Energy bounds for the spin-½ XX–Heisenberg chain with random bonds

An infinite chain has spins Sₙ of length ½ (ħ = 1). A bond of type A adds 0.5 (SˣₙSˣₙ₊₁ + SʸₙSʸₙ₊₁) to H, and one of type B adds Sₙ·Sₙ₊₁. Each bond is independently A with probability 1/3. Bound the ground-state energy per site, e.

Bounds are rounded outwards (lower ones down, upper ones up). Gaps and percentages come from the printed numbers.

Share each term equally among the windows of three spins that hold it. H is the sum of the windows' operators, so e is at least the mean of their lowest levels.

bonds | frequency | operator | lowest level
AA | 1/9 | 0.25 (Sˣ₁Sˣ₂ + Sʸ₁Sʸ₂) + 0.25 (Sˣ₂Sˣ₃ + Sʸ₂Sʸ₃) | −√2/8 ≈ −0.1768
AB | 2/9 | 0.25 (Sˣ₁Sˣ₂ + Sʸ₁Sʸ₂) + 0.5 S₂·S₃ | −0.3906
BA | 2/9 | 0.5 S₁·S₂ + 0.25 (Sˣ₂Sˣ₃ + Sʸ₂Sʸ₃) | −0.3906
BB | 4/9 | 0.5 S₁·S₂ + 0.5 S₂·S₃ | −0.5

So e ≥ −0.4155.

On four spins equal shares give −0.4307. Shares may depend on the word, if they still add up along the chain. These optimized and rounded ones do better:

bonds | frequency | operator | lowest level
AAA | 1/27 | 0.1 (Sˣ₁Sˣ₂ + Sʸ₁Sʸ₂) + 0.3 (Sˣ₂Sˣ₃ + Sʸ₂Sʸ₃) + 0.1 (Sˣ₃Sˣ₄ + Sʸ₃Sʸ₄) | −√13/20 ≈ −0.1803
AAB | 2/27 | 0.1 (Sˣ₁Sˣ₂ + Sʸ₁Sʸ₂) + 0.2 (Sˣ₂Sˣ₃ + Sʸ₂Sʸ₃) + 0.1 S₃·S₄ | −0.1563
ABA | 2/27 | 0.2 (Sˣ₁Sˣ₂ + Sʸ₁Sʸ₂) + 0.8 S₂·S₃ + 0.2 (Sˣ₃Sˣ₄ + Sʸ₃Sʸ₄) | −0.6250
ABB | 4/27 | 0.2 (Sˣ₁Sˣ₂ + Sʸ₁Sʸ₂) + 0.6 S₂·S₃ + 0.3 S₃·S₄ | −0.5276
BAA | 2/27 | 0.1 S₁·S₂ + 0.2 (Sˣ₂Sˣ₃ + Sʸ₂Sʸ₃) + 0.1 (Sˣ₃Sˣ₄ + Sʸ₃Sʸ₄) | −0.1563
BAB | 4/27 | 0.1 S₁·S₂ + 0.1 (Sˣ₂Sˣ₃ + Sʸ₂Sʸ₃) + 0.1 S₃·S₄ | −0.1562
BBA | 4/27 | 0.3 S₁·S₂ + 0.6 S₂·S₃ + 0.2 (Sˣ₃Sˣ₄ + Sʸ₃Sʸ₄) | −0.5276
BBB | 8/27 | 0.3 S₁·S₂ + 0.4 S₂·S₃ + 0.3 S₃·S₄ | −(5 + 2√7)/20 ≈ −0.5146

So e ≥ −0.4081.

From above, cut the chain into blocks in symmetrized ground states, so that cut bonds average to zero. For example, open blocks have ground energies −0.250 for A, −0.750 for B, −0.559 for AAA, −1.025 for AAB, −0.873 for ABA, −1.185 for ABB, −1.516 for BAB and −1.616 for BBB. Cuts chosen from left to right, each after seeing the bonds of the longest allowed block and the next bond, give e ≤ −0.312 for blocks of up to 2 spins, −0.344 for 4, −0.356 for 6, −0.361 for 8 and −0.364 for 10.

In the optimized lower bounds below, each window may pass to the next any operator on their common spins, which can beat the shares printed above. A gap is the distance to −0.364, as a fraction of |e| ≈ 0.364.

spins | words | equal shares | gap | optimized | gap | time
3 | 4 | −0.4155 | 14% | −0.4155 | 14% | 0.08 s
4 | 8 | −0.4307 | 18% | −0.406 | 12% | 0.3 s
5 | 16 | −0.400 | 9.9% | −0.385 | 5.8% | 1 s
6 | 32 | −0.404 | 11% | −0.382 | 4.9% | 9 s

Hence −0.382 ≤ e ≤ −0.364. The lower bound comes from the optimized windows of six spins in this table, by a separate certificate that is not printed. As an uncertified estimate, a matrix-product state on a typical sample of 1500 bonds has −0.369 per site, which suggests that roughly 28% of this gap is the upper bound's.